16 s and d bosons between the U(5), O(6) and SU(3) limits: the lowest L = 0 level

In the interacting boson model of a nucleus, 16 bosons occupy one s and five d states. With n_d the number of d bosons, d̃_m = (−1)^m d_(−m) and T_k = [d† × d̃] coupled to rank k,
H = 80 n_d − Q·Q, Q = d†s + s†d̃ − 0.6 (√7/2) T₂,
in units of the quadrupole strength. Bound E, the lowest energy with angular momentum L = 0.

After allowing for any numerical error, bounds are rounded outwards (lower ones down, upper ones up), and gaps come from the printed numbers. In the pair matrices, diagonal elements are rounded down, and the others away from zero.

Q = 0.4 Q′ + 0.6 Q″ mixes generators of O(6) and SU(3), so Q·Q = 0.4 Q′·Q′ + 0.6 Q″·Q″ − 0.42 T₂·T₂. In the labels σ of O(6) and τ of O(5), Q′·Q′ = σ(σ + 4) − τ(τ + 3), while Q″·Q″ = C/2 − 3L(L + 1)/8 with the SU(3) Casimir C = λ² + μ² + λμ + 3λ + 3μ, and T₂·T₂ = [4n_d(n_d + 5) − 4τ(τ + 3) + L(L + 1)]/14. So at L = 0, H = f − 0.4 σ(σ + 4) − 0.3 C, with f = 80.6 n_d + 0.12 n_d² + 0.28 τ(τ + 3), and E is at least the sum of the parts' minima. This L allows τ = 0, 3, 6, 9, 12, … with n_d = τ, τ + 2, …, and f is least at n_d = 0, τ = 0. With σ ≤ 16 and C ≤ 32·35 (at λ = 32, μ = 0), E ≥ 0 − 128 − 336 ≥ −464.00. The first two parts both conserve τ, and together are tridiagonal in n_d, since σ(σ + 4) = 16·20 − P†P with P = d̃·d̃ − s². At τ = 0 the diagonal is (−32, 110.48, 260.32, 417.52, 582.08, 754, 933.28, 1119.92, 1313.92) and the off-diagonal −0.4·(√2400, √5096, √7128, √7920, √7280, √5400, √2856, √608), with no eigenvalue below −34.70. Next, τ = 3 has none below 178.75, τ = 6 none below 408.08 and τ = 9 none below 652.40, nor do the remaining τ. So E ≥ −34.70 − 336 ≥ −370.70.

H is also a sum over 120 pairs, once one-body terms are shared among 15 partners. On the pair states (s², d²) of spin 0, (sd, d²) of spin 2 and d² of spin 4, the pair Hamiltonian, rounded so that its lowest eigenvalues can only fall, is [−0.6667, −4.4722; −4.4722, 9.1893], [2.8913, 2.245; 2.245, 10.7193] and 10.0893, with lowest eigenvalues ≥ −2.3935, 2.2931 and 10.0893. So E ≥ 120·(−2.3935) ≥ −287.22. Fixing ⟨L·L⟩ = 0 gives −174.72. That optimum is no state, since its unrounded moments give ⟨|d†s − s†d̃|²⟩ ≈ −101 and ⟨T₃·T₃⟩ ≈ −7.4.

Squares of one-body operators can't be negative, so they can be subtracted from H first, as can any multiple of L·L, which vanishes in this sector. The best choice, rounded, is O₁†·O₁ + 1.16542 L·L, with O₁ = −0.4665 d†s + 1.6475 s†d̃ + 0.5194 (√7/2) T₂. The pair matrices become [−0.8118, −1.0351; −1.0351, 20.8729], [−0.7917, 1.0975; 1.0975, 16.557] and −0.861, with lowest eigenvalues ≥ −0.8611, −0.8609 and −0.861. So E ≥ 120·(−0.8611) ≥ −103.34. Unrounded, the bound is −103.33. Reoptimized, it falls to −136.80 without the squares of rank 2, while any other one kind can be left out to these digits.

The lowest L = 0 states of the three symmetry limits, and diagonalization (915 states), give upper bounds. The relaxations' moments are uncertified.
source | bound on E | ⟨n_d⟩ | ⟨n_d²⟩ | ⟨Q·Q⟩
U(5) vibrator | ≤ −79.99 | 0 | 0 | 80.00
O(6) γ-soft rotor | ≤ 228.59 | 7.06 | 54.26 | 336.12
SU(3) rotor | ≤ 398.97 | 10.32 | 110.34 | 426.85
diagonalization | ≤ −102.65 | 0.44 | 1.08 | 137.85
with squares (40 ms) | ≥ −103.33 | 0.48 | 1.13 | 141.89
pairs and L·L (30 ms) | ≥ −174.72 | 1.06 | 16.92 | 259.34
So −103.33 ≤ E ≤ −102.65, with the lower bound from the unrounded squares, which aren't printed. Relative to the quadrupole energy 137.85, the gaps are 262% for the separate Casimirs, 194% for the tridiagonal bound, 52% for pairs with ⟨L·L⟩ fixed and 0.49% with squares.

Two lower bounds and the upper bound, for even L up to 8:
L | tridiagonal | with squares | E ≤
0 | −370.70 | −103.33 | −102.65
2 | −299.85 | −96.29 | −55.49
4 | −225.11 | −79.66 | −3.67
6 | −146.54 | −53.31 | 53.31
8 | −64.16 | −17.22 | 115.41
E(2) − E(0) lies between 6.36 and 47.84, and the ratio [E(4) − E(0)]/[E(2) − E(0)] between 0.48 and 15.57.